Intensity-dependent Rabi model with a Kerr term: can a converged truncation be trusted?

A doublet (σz = ±1, σ₊ = σ₋† = |↑⟩⟨↓|) couples to an untruncated oscillator a. In units of a's quantum,
H = a†a + 4σz + 0.0005a†²a² + 0.55(a√(a†a) + √(a†a)a†)(σ₊ + σ₋).
Among the states that H connects to |0,↓⟩ (no quanta), the lowest level seems to settle when a few are kept. Is that plateau the sector's ground energy?

Bounds are rounded outwards (lower ones down, upper ones up). Gaps and percentages come from the printed numbers.

a√(a†a)σ₊ annihilates |0,↓⟩, and √(a†a)a†σ₊ and √(a†a)a†σ₋ alternately generate |0,↓⟩, |1,↑⟩, |2,↓⟩, |3,↑⟩, |4,↓⟩, …. In this chain d(n) = ⟨n|H|n⟩ and β(n) = ⟨n−1|H|n⟩², counting sites from 0.
|2j,↓⟩: d(2j) = 2j − 4 + 0.0005(2j)(2j−1) = 0.002j² + 1.999j − 4, β(2j) = 0.3025(2j)².
|2j+1,↑⟩: d(2j+1) = (2j+1) + 4 + 0.0005(2j+1)(2j) = 0.002j² + 2.001j + 5, β(2j+1) = 0.3025(2j+1)².
Thus d = −4, 5, −1.999, 7.003, 0.006, 9.01, 2.015, 11.021, … and β = 0, 0.3025, 1.21, 2.7225, 4.84, 7.5625, 10.89, 14.8225, ….

Cut after sites 1, 2, 3, 4, 6 and 8, the chain gives the upper bounds −4.03348651, −4.03583369, −4.03618240, −4.03623201, −4.03624365 and −4.03624423.

Further along, a flat wave of alternating sign has about this energy:
n | (d(n) + d(n+1))/2 | β(n+1) | β(n+2) | mean d minus both √β
2 | 2.502 | 2.7225 | 4.84 | −1.35
4 | 4.508 | 7.5625 | 10.89 | −1.54
10 | 10.55 | 36.6025 | 43.56 | −2.10
20 | 20.7 | 133.4025 | 146.41 | −2.95
40 | 41.3 | 508.5025 | 533.61 | −4.35
100 | 105.5 | 3085.8025 | 3147.21 | −6.15
200 | 220.5 | 12221.3025 | 12343.21 | −1.15
400 | 480.5 | 48642.3025 | 48885.21 | 38.9

For any weight q > 0, a link can lower the energy by at most qψ(n)² + (β/q)ψ(n−1)², by a completed square. So H ≥ diag R, with R(n) = d(n) − q(n) − β(n+1)/q(n+1) and q(0) = 0. The weights q(2j) = 0.5(2j) and q(2j+1) = 0.55(2j+1) give
R(2j) = 0.002j² + 1.999j − 4 − 0.5(2j) − 0.55(2j+1) = 0.002j² − 0.101j − 4.55,
R(2j+1) = 0.002j² + 2.001j + 5 − 0.55(2j+1) − 0.605(2j+2) = 0.002j² − 0.309j + 3.24.
So the lowest energy is E ≥ R(155) = −8.695.

Now keep up to 191 sites exact. For the tail, q(2j) = 0.55(2j) and q(2j+1) = 0.55(2j+1) give
R(2j) = 0.002j² + 1.999j − 4 − 0.55(2j) − 0.55(2j+1) = 0.002j² − 0.201j − 4.55,
R(2j+1) = 0.002j² + 2.001j + 5 − 0.55(2j+1) − 0.55(2j+2) = 0.002j² − 0.199j + 3.35.
Positive Schur pivots on those sites prove each lower bound. With S = d(0) − E ≈ 1.51:
last site kept | lower (pivots) | upper (chain cut there) | gap/S | time
23 | −9.60 (tail) | −4.03 | 3.7 | 6 ms
45 | −9.60 (tail) | −4.03 | 3.7 | 7 ms
76 | −9.60 (tail) | −4.64 | 3.3 | 9 ms
111 | −9.54 (tail) | −5.38 | 2.8 | 10 ms
149 | −8.38 (tail) | −5.50 | 1.9 | 20 ms
190 | −5.5087074597 | −5.5087074555 | 2.8e-9 | 20 ms
(tail): set by the least R further out.

So the plateau is misleading: E lies at least 1.47 below −4.03624423. The last trial state peaks on site 98, |98,↓⟩, with ⟨a†a⟩ ≈ 98.9 and ⟨σz⟩ ≈ −0.037, where the chain cut after site 8 has ⟨a†a⟩ ≈ 0.00796 and ⟨σz⟩ ≈ −0.991 (uncertified). The first bound is short by 211% of S.